H₂⁺ at a bond length of 4 in a spheroidal cavity: a two-sided bound from Temple's inequality, and the terms that raise the lower bound

An electron moves around two fixed nuclei on the z axis: A, of charge 1, at z = −2, and B, of charge 1, at z = 2. Its distances are a from A and b from B. A hard wall confines it to a + b ≤ 12. E is the ground-state energy. In atomic units, without the constant Coulomb energy between A and B,
  H = −∇²/2 + V, with V = −1/a − 1/b.
The task is to bound E from both sides, without a basis set. Proved bounds are rounded outwards at each step, starting from unrounded values. The window and the final percentages come from the printed energies, and a number after “at most” is rounded up.

Use the prolate spheroidal coordinates λ = (a + b)/4 and μ = (a − b)/4, and let p = λ² − μ², so that 1 ≤ λ ≤ 3, −1 ≤ μ ≤ 1 and V = −λ/p. The lowest state is unique and has no nodes, so it is a function of λ and μ that is even in μ. With Δ = ∇²,
  |∇λ|² = (λ² − 1)/(4p), |∇μ|² = (1 − μ²)/(4p), ∇λ·∇μ = 0, Δλ = λ/(2p), Δμ = −μ/(2p).

Let E₁ be the next level among states of this form, or the start of their continuum if there is none. On these states (H − E)(H − E₁) ≥ 0, as no level lies between. For a trial state with mean ⟨H⟩ < E₁ and variance σ² = ⟨H²⟩ − ⟨H⟩², that gives
  ⟨H⟩ − σ²/(E₁ − ⟨H⟩) ≤ E ≤ ⟨H⟩ (Temple's inequality).
E₁ may be replaced by a proved lower bound that is still above ⟨H⟩, but not by a variational estimate, which is too high. So first bound E₁ from below.

Share the kinetic energy between K = −κ∇²/2 − 1/a − 1/b and L = −η²∇²/2, with κ + η² = 1.
Take K first, without the wall. In every state of this symmetry ⟨1/a⟩ = ⟨1/b⟩, so both nuclei may be put at A. Dropping the condition on parity can then only lower each level. The result is hydrogen-like, with levels −2/(κn²), and among all states with this angular momentum about the axis there is one with n = 1 below those with n = 2. So its two lowest levels are at least K₀ = −2/κ and K₁ = −1/(2κ).
Now take L. The spheroid lies inside a sphere of radius 6, which has lower levels. The kinetic energy's levels are η²j²/72, where for the two lowest of this symmetry j is the first zero of the Bessel function of order 1/2 (j² > 9.86) or 5/2 (j² > 33.21). So its two lowest levels are at least L₀ = 0.1369η² and L₁ = 0.4612η².
By Weyl's inequality, E₁ is at least K₁ + L₀ and at least K₀ + L₁. Scan η from 0 to 0.95 in steps of 0.05. Some of the results, including the best, are:
  η | K₁ + L₀ | K₀ + L₁
  0 | −0.500 | −2.000
  0.3 | −0.538 | −2.157
  0.6 | −0.732 | −2.959
  0.9 | −2.521 | −10.153
The best is η = 0, which proves E₁ ≥ −0.500.

So use E₁ ≥ −0.5. Now take ψ = wP exp(−S), where w = 3 − λ vanishes on the wall. For any function g,
  H(g exp(−S)) = (Wg + ∇S·∇g − Δg/2) exp(−S), with W = V + ΔS/2 − |∇S|²/2.
The variance is the mean square of Hψ/ψ − ⟨H⟩, the deviation of the local energy. Each round shows how much of it lies in a few regions, but chooses its term by scanning a fixed list of 13 terms for P and 3 for S, with S limited to three terms in all. A constant in a denominator is tried at two values, and the better is used. Terms are ranked by the lower bound that they give. The best term, one of the next four, the one with the lowest ⟨H⟩ and a few drawn at random are shortlisted and optimized more thoroughly, and the best of them is kept. A large variational calculation, which is no part of the proof, is done first to set the regions and the constants, to measure gains and to judge when to stop.
The tables below are only computed. Those of the shortlists use unrounded values, and leave out near-ties with the best. For each state that is kept, P is optimized again after S is rounded, and ⟨H⟩ and σ² are enclosed by quadrature with rigorous error bounds.

Start with S = 1.7λ and P = 1.
Then ⟨H⟩ ≈ −0.7220 and σ² ≤ 0.0817. Temple's correction is at most 0.0817/0.222 ≤ 0.369, which proves −1.092 ≤ E ≤ −0.722.

Round 1. Of four regions, which may overlap, those with the most variance are:
  region | probability | share of σ² | mean deviation there
  min(a, b) < 0.52 | 3% | 66% | −1.0
  λ < 1.04 | 10% | 40% | 0.04
  μ² < 0.02 | 18% | 7% | 0.16
With all the parameters optimized again for each shortlisted term:
  term | its coefficient | ⟨H⟩ | σ² | lower bound
  μ² in P | 2.0 | −0.78928 | 0.0108 | −0.8267
  λ in P | no gain (meaning under about 1% of what is left to gain)
  μ⁴ in S | −0.48 | −0.76068 | 0.0304 | −0.8773
  μ² in S | −0.93 | −0.79067 | 0.00355 | −0.8029
  λ³ in P | 0.19 | −0.72391 | 0.0770 | −1.068
Keep μ² in S. Rounded, S = 1.72λ − 0.93μ² and P = 1.
Then ⟨H⟩ ≈ −0.79082 and σ² ≤ 0.00352. Temple's correction is at most 0.00352/0.290 ≤ 0.0122, which proves −0.8031 ≤ E ≤ −0.7908.

Round 2. Of four regions, which may overlap, those with the most variance are:
  region | probability | share of σ² | mean deviation there
  λ < 1.04 | 9% | 18% | 0.003
  λ > 1.82 | 6% | 32% | −0.09
  μ² < 0.02 | 10% | 19% | 0.073
With all the parameters optimized again for each shortlisted term:
  term | its coefficient | ⟨H⟩ | σ² | lower bound
  μ⁴ in P | −0.14 | −0.792949 | 0.00145 | −0.79789
  μ² in P | 0.99 | −0.793198 | 0.00118 | −0.79722
  μ⁶ in P | −0.070 | −0.792603 | 0.00183 | −0.79886
  λ²μ² in P | no gain
Keep μ² in P. Rounded, S = 1.71λ − 0.4μ² and P = 1 + μ².
Then ⟨H⟩ ≈ −0.793226 and σ² ≤ 0.00119. Temple's correction is at most 0.00119/0.293 ≤ 0.00407, which proves −0.79730 ≤ E ≤ −0.79322.

Round 3. Of four regions, which may overlap, those with the most variance are:
  region | probability | share of σ² | mean deviation there
  min(a, b) < 0.52 | 8% | 2% | 0.008
  λ > 1.82 | 6% | 93% | −0.08
  μ² < 0.02 | 8% | 5% | −0.001
With all the parameters optimized again for each shortlisted term:
  term | its coefficient | ⟨H⟩ | σ² | lower bound
  1/λ in P | 0.29 | −0.793580 | 9.56×10⁻⁴ | −0.79683
  1/(0.5 + λ) in P | 0.77 | −0.793495 | 9.90×10⁻⁴ | −0.79687
  λ² in S | −0.16 | −0.794256 | 3.86×10⁻⁴ | −0.79557
Keep λ² in S. Rounded, S = 2.06λ − 0.38μ² − 0.155λ² and P = 1 + 1.03μ².
Then ⟨H⟩ ≈ −0.794255 and σ² ≤ 3.87×10⁻⁴. Temple's correction is at most 3.87×10⁻⁴/0.294 ≤ 0.00132, which proves −0.79558 ≤ E ≤ −0.79425.

Round 4. Of four regions, which may overlap, those with the most variance are:
  region | probability | share of σ² | mean deviation there
  min(a, b) < 0.52 | 8% | 7% | −0.006
  λ < 1.04 | 8% | 5% | 0.010
  λ > 1.82 | 8% | 75% | 0.007
With all the parameters optimized again for each shortlisted term:
  term | its coefficient | ⟨H⟩ | σ² | lower bound
  1/λ² in P | −0.13 | −0.794229 | 2.88×10⁻⁴ | −0.79521
  μ⁴ in P | −0.17 | −0.794258 | 3.81×10⁻⁴ | −0.79555
  1/(0.5 + λ + μ) + 1/(0.5 + λ − μ) in P | −0.057 | −0.794291 | 2.93×10⁻⁴ | −0.79529
  λ³ in P | 0.012 | −0.794240 | 3.69×10⁻⁴ | −0.79550
Keep 1/λ² in P, although 1/(0.5 + λ + μ) + 1/(0.5 + λ − μ) in P gives a lower ⟨H⟩. Rounded, S = 2.36λ − 0.38μ² − 0.235λ² and P = 1 + 0.9μ² − 0.13/λ².
Then ⟨H⟩ ≈ −0.7942379 and σ² ≤ 2.87×10⁻⁴. Temple's correction is at most 2.87×10⁻⁴/0.294 ≤ 9.77×10⁻⁴, which proves −0.795215 ≤ E ≤ −0.794237.

Round 5. Of four regions, which may overlap, those with the most variance are:
  region | probability | share of σ² | mean deviation there
  λ < 1.04 | 8% | 8% | −0.010
  λ > 1.82 | 8% | 61% | 0.015
  μ² < 0.02 | 8% | 9% | 0.004
With all the parameters optimized again for each shortlisted term:
  term | its coefficient | ⟨H⟩ | σ² | lower bound
  1/(0.5 + λ + μ) + 1/(0.5 + λ − μ) in P | −0.045 | −0.794304 | 2.00×10⁻⁴ | −0.79498
  μ⁴ in P | −0.18 | −0.794295 | 2.04×10⁻⁴ | −0.79499
  λμ² in P | 0.22 | −0.794316 | 1.87×10⁻⁴ | −0.79495
  1/λ in P | 1.2 | −0.794323 | 2.06×10⁻⁴ | −0.79502
  1/(3 + λ) in P | −230 | −0.794320 | 1.92×10⁻⁴ | −0.79497
Keep λμ² in P, although 1/λ in P gives a lower ⟨H⟩. Rounded, S = 2.6λ − 0.39μ² − 0.28λ² and P = 1 + 0.64μ² − 0.17/λ² + 0.2λμ².
Then ⟨H⟩ ≈ −0.7943252 and σ² ≤ 1.87×10⁻⁴. Temple's correction is at most 1.87×10⁻⁴/0.294 ≤ 6.37×10⁻⁴, which proves −0.794963 ≤ E ≤ −0.794325.

Round 6. Of four regions, which may overlap, those with the most variance are:
  region | probability | share of σ² | mean deviation there
  λ < 1.04 | 8% | 5% | −0.008
  λ > 1.82 | 8% | 71% | 0.015
  μ² < 0.02 | 8% | 6% | within ±0.0005
With all the parameters optimized again for each shortlisted term:
  term | its coefficient | ⟨H⟩ | σ² | lower bound
  1/(3 + λ) in P | −3.7 | −0.7943680 | 4.54×10⁻⁵ | −0.794522
  1/(3 + λ + μ) + 1/(3 + λ − μ) in P | −1.8 | −0.7943584 | 5.93×10⁻⁵ | −0.794560
  λ in P | −1.9 | −0.7943468 | 6.66×10⁻⁵ | −0.794573
  λ² in P | 1.3 | −0.7942488 | 1.85×10⁻⁴ | −0.794878
Keep 1/(3 + λ) in P. Rounded, S = 3.9λ − 0.39μ² − 0.5λ² and P = 1 − 0.029μ² + 0.0448/λ² + 0.155λμ² − 3.68/(3 + λ).
Then ⟨H⟩ ≈ −0.7943714 and σ² ≤ 4.56×10⁻⁵. Temple's correction is at most 4.56×10⁻⁵/0.294 ≤ 1.56×10⁻⁴, which proves −0.794528 ≤ E ≤ −0.794371.
In one more round, the best term closes less than a fifth of the gap from the last table's best bound to the large calculation's E, so stop here.

The window is 1.6×10⁻⁴ wide. The large variational calculation gives E ≈ −0.794382 and E₁ ≤ −0.234 (computed). So 93% of the window lies below E, and a better bound on E₁ could cut Temple's correction by at most 48%.